Heisenberg network of five spins with a mode that stretches one bond and shortens another

With Pauli matrices X, Y, Z, and no cut-off on the quanta, whose energy is the unit,
H = h + a†a + gV(a + a†), g = 0.4,
h = X₁X₂ + Y₁Y₂ + Z₁Z₂ + X₂X₃ + Y₂Y₃ + Z₂Z₃ + X₂X₄ + Y₂Y₄ + Z₂Z₄ + X₂X₅ + Y₂Y₅ + Z₂Z₅ + X₃X₄ + Y₃Y₄ + Z₃Z₄ + X₃X₅ + Y₃Y₅ + Z₃Z₅ + X₄X₅ + Y₄Y₅ + Z₄Z₅,
V = X₂X₃ + Y₂Y₃ + Z₂Z₃ − X₃X₅ − Y₃Y₅ − Z₃Z₅.
Enclose the lowest energy E.

Bounds, which may include a small safety margin, are rounded outwards (lower ones down, upper ones up). Gaps come from the printed numbers.

h has the lowest level −7.000. With |A|² = A†A, dropping |a + gV|² leaves h − 0.16V² ≥ −8.920, where
V² = 6 − 2(X₂X₃ + Y₂Y₃ + Z₂Z₃ + X₂X₅ + Y₂Y₅ + Z₂Z₅ + X₃X₅ + Y₃Y₅ + Z₃Z₅).
The bound ignores the commutators
C = [h, V] = −2i(X₁Y₂Z₃ − X₁Z₂Y₃ − Y₁X₂Z₃ + Y₁Z₂X₃ + Z₁X₂Y₃ − Z₁Y₂X₃),
D = [V, C] = −8(X₁X₂ + Y₁Y₂ + Z₁Z₂ − X₁X₃ − Y₁Y₃ − Z₁Z₃) − 4(X₁Y₂X₃Y₅ − X₁Y₂Y₃X₅ + X₁Z₂X₃Z₅ − X₁Z₂Z₃X₅ − Y₁X₂X₃Y₅ + Y₁X₂Y₃X₅ + Y₁Z₂Y₃Z₅ − Y₁Z₂Z₃Y₅ − Z₁X₂X₃Z₅ + Z₁X₂Z₃X₅ − Z₁Y₂Y₃Z₅ + Z₁Y₂Z₃Y₅),
C†C = 24 − 8(X₁X₂ + Y₁Y₂ + Z₁Z₂ + X₁X₃ + Y₁Y₃ + Z₁Z₃ + X₂X₃ + Y₂Y₃ + Z₂Z₃).

Eigenstates have ⟨[H, Va]⟩ = ⟨(C − V)a − gV²⟩ = 0. Adding cg times this and its adjoint turns the square into |a + g(1 − c)V − gcC|², and leaves h − g²[(1 + c²)V² − c(1 − c)D + c²C†C]. Its lowest level, a lower bound on E for any c, is at least −8.877 at c = 0.02, −8.862 at 0.03, −8.842 at 0.05, −8.852 at 0.1 and −8.936 at 0.15 (near the best of eleven values tried, 9 ms in all). For c = 0.05 the operator is
h − 0.1604V² + 0.0076D − 0.0004C†C = −0.972 + 0.9424(X₁X₂ + Y₁Y₂ + Z₁Z₂) + 0.064(X₁X₃ + Y₁Y₃ + Z₁Z₃) + 1.324(X₂X₃ + Y₂Y₃ + Z₂Z₃) + X₂X₄ + Y₂Y₄ + Z₂Z₄ + X₃X₄ + Y₃Y₄ + Z₃Z₄ + X₄X₅ + Y₄Y₅ + Z₄Z₅ + 1.3208(X₂X₅ + Y₂Y₅ + Z₂Z₅ + X₃X₅ + Y₃Y₅ + Z₃Z₅) − 0.0304(X₁Y₂X₃Y₅ − X₁Y₂Y₃X₅ + X₁Z₂X₃Z₅ − X₁Z₂Z₃X₅ − Y₁X₂X₃Y₅ + Y₁X₂Y₃X₅ + Y₁Z₂Y₃Z₅ − Y₁Z₂Z₃Y₅ − Z₁X₂X₃Z₅ + Z₁X₂Z₃X₅ − Z₁Y₂Y₃Z₅ + Z₁Y₂Z₃Y₅).

The adiabatic bound works with the coordinate q = (a + a†)/2 instead. The zero-point energy of an oscillator of frequency κ gives a†a ≥ (1 − κ²)q² − (1 − κ)/2, and what is left can be minimized at each q. The lowest level of h + 0.8qV is concave in q, so it lies above its chords, and its slope is at most 2.8 in size. At q = −1.6, −1.4, …, 1.6 it is at least −11.326, −10.777, −10.229, −9.683, −9.138, −8.596, −8.058, −7.525, −7.001, −7.428, −7.882, −8.355, −8.843, −9.343, −9.851, −10.366, −10.887. With κ = 0.15 the worst piece is −6.934 + 2.745q + 0.9775q² − 0.425, at q ≈ −1.404, so E ≥ −9.287. A finer and wider grid gives −9.286 at κ = 0.15, and a coherent state at q = −1.35 gives E ≤ −8.817.

Ritz gives −7.918 with 1 quantum, −8.368 with 2, −8.727 with 4 and −8.82006 with 8. From below, E ≥ x if every 32×32 pivot Fₙ = h + n − x − (n + 1)g²VFₙ₊₁⁻¹V is positive, where a completed square shows Fₙ ≥ n/2 for large n. With that and Ritz at 26 quanta, E is in [−8.8209225, −8.8209224] (50 ms). Relative to the shift from h's level (≈ 1.82) the gaps are 5.4% (square), 1.2% (commutator) and 26% (adiabatic).

uncertified means | h | V² | D | C†C
lowest level at c = 0 | −7.00 | 12.00 | 16.00 | 40.00
at c = 0.05 | −6.98 | 11.99 | 10.02 | 38.15
Ritz state, with ⟨a†a⟩ ≈ 1.9 | −6.94 | 11.98 | 6.26 | 37.33

As g varies, with the lower bounds on the left:
g | square | commutator (c) | adiabatic (κ) | E | coherent state
0.1 | −7.120 | −7.112 (0.1) | −7.360 (0.7) | [−7.109, −7.108] | −7.106
0.2 | −7.480 | −7.450 (0.1) | −7.820 (0.4) | [−7.440, −7.439] | −7.434
0.3 | −8.080 | −8.023 (0.1) | −8.446 (0.2) | [−8.008, −8.007] | −8.002
0.4 | −8.920 | −8.842 (0.05) | −9.286 (0.15) | [−8.821, −8.820] | −8.817
0.6 | −11.320 | −11.203 (0.05) | −11.674 (0.05) | [−11.189, −11.188] | −11.186
0.8 | −14.680 | −14.542 (0.03) | −15.027 (0.05) | [−14.533, −14.532] | −14.531